Sharing the kinetic energy among the terms of the potential −0.25/r + ln r

In the continuum in three dimensions, H = −∇² + V(r) (ħ = 1, mass ½), with V(r) = −0.25/r + ln r. Bound the lowest level E for ℓ = 0, ℓ = 1 and ℓ = 3 by splitting H into two one-term problems. Errors, in brackets, are relative to the kinetic energy.

Bounds are rounded outwards (lower ones down, upper ones up), and the scaled levels ε are rounded down. Errors come from the printed numbers.

Give each term a share x of T = −∇². The lowest level of a sum is at least the sum of the lowest levels, which by scaling are 0.0625ε/x for −0.25/r and [ε − ½ ln(1/x)] for ln r. Each ε is the level for coefficients of unit size. It depends on λ, where the centrifugal term is (λ² − ¼)/r². For −1/r, ε = −1/(1 + 2λ)². Validated node counts bound ε from below in the other cases. The best shares make ⟨T⟩ equal in the pieces' own ground states. Next, λ²/r² can have its own shares y, so that a piece's kinetic part is proportional to x(−d²/dr² − 1/(4r²)) + yλ²/r², and its own λ is λ√(y/x). The best y make the pieces agree on ⟨1/r²⟩ too. Moments are uncertified, as is a piece's slack, which is its energy in the true state minus its lowest level. Errors are measured from the middle of the true level's interval.

For ℓ = 0, λ = 0.5, and the true level has 0.863567 < E < 0.863568, ⟨T⟩ ≈ 0.595 and ⟨1/r²⟩ ≈ 0.999. With ε = −0.25 and 1.04433, equal shares give −0.0313 + 0.6978, or E ≥ 0.666 (33%), and ⟨T⟩ ≈ 0.0625 and 1.00. Shares 0.162 and 0.838 give −0.09645 + 0.95596, or E ≥ 0.8595 (0.68%), with ⟨T⟩ ≈ 0.595 and 0.597, and ⟨1/r²⟩ ≈ 1.19 and 0.970. With both kinds of share:
term | x | y | own λ | ε | level | ⟨1/r²⟩ | share of slack
−0.25/r | 0.12 | 0.217 | 0.67237 | −0.181891 | −0.09473 | 1.00 | 87%
ln r | 0.88 | 0.783 | 0.47164 | 1.021 | 0.95708 | 1.00 | 13%
This sums to E ≥ 0.8623 (0.21%), so y removes 69% of the error. The radial function exp(−½(r/b)²) has ⟨H⟩ ≈ 1.5/b² − 0.282095/b + 0.018245 + ln b. At b = 1.6 that is 0.5859 − 0.1763 + 0.4882, so E ≤ 0.898 (5.8%). The radial function exp(−½(r/b)^1.4) has ⟨H⟩ ≈ 0.716131/b² − 0.207207/b + 0.365014 + ln b. At b = 1.1 that is 0.591844 − 0.188370 + 0.460324, so E ≤ 0.86380 (0.039%).

For ℓ = 1, λ = 1.5, and the true level has 1.5519439 < E < 1.5519440, ⟨T⟩ ≈ 0.546 and ⟨1/r²⟩ ≈ 0.165. With ε = −0.0625 and 1.64114, equal shares give −0.0078 + 1.2946, or E ≥ 1.286 (49%), and ⟨T⟩ ≈ 0.0156 and 1.00. Shares 0.0846 and 0.9154 give −0.04617 + 1.59694, or E ≥ 1.5507 (0.23%), with ⟨T⟩ ≈ 0.546 and 0.546, and ⟨1/r²⟩ ≈ 0.182 and 0.164. With both kinds of share:
term | x | y | own λ | ε | level | ⟨1/r²⟩
−0.25/r | 0.05 | 0.0994 | 2.1149 | −0.0365607 | −0.045701 | 0.165
ln r | 0.95 | 0.9006 | 1.4605 | 1.62317 | 1.597523 | 0.165
This sums to E ≥ 1.55182 (0.023%), so y removes 90% of the error. The radial function r exp(−½(r/b)^1.4) has ⟨H⟩ ≈ 0.9803028/b² − 0.12227614/b + 0.8046299 + ln b. At b = 1.34 that is 0.5459472 − 0.0912509 + 1.0972995, so E ≤ 1.551996 (0.0095%).

For ℓ = 3, λ = 3.5, and the true level has 2.2397696 < E < 2.2397697, ⟨T⟩ ≈ 0.522 and ⟨1/r²⟩ ≈ 0.0355. With ε = −0.015625 and 2.28414, equal shares give −0.0020 + 1.9376, or E ≥ 1.935 (58%), and ⟨T⟩ ≈ 0.00391 and 1.00. Shares 0.0432 and 0.9568 give −0.022606 + 2.262060, or E ≥ 2.23945 (0.061%), with ⟨T⟩ ≈ 0.523 and 0.523, and ⟨1/r²⟩ ≈ 0.0374 and 0.0354. With both kinds of share:
term | x | y | own λ | ε | level | ⟨1/r²⟩
−0.25/r | 0.024 | 0.0468 | 4.8875 | −0.00861327 | −0.0224304 | 0.0355
ln r | 0.976 | 0.9532 | 3.4589 | 2.27433 | 2.2621837 | 0.0355
This sums to E ≥ 2.239753 (0.0032%), so y removes 95% of the error. The radial function r³ exp(−½(r/b)^1.4) has ⟨H⟩ ≈ 1.3923298/b² − 0.0732662/b + 1.2721164 + ln b. At b = 1.63 that is 0.5240430 − 0.0449486 + 1.7606964, so E ≤ 2.239791 (0.0041%).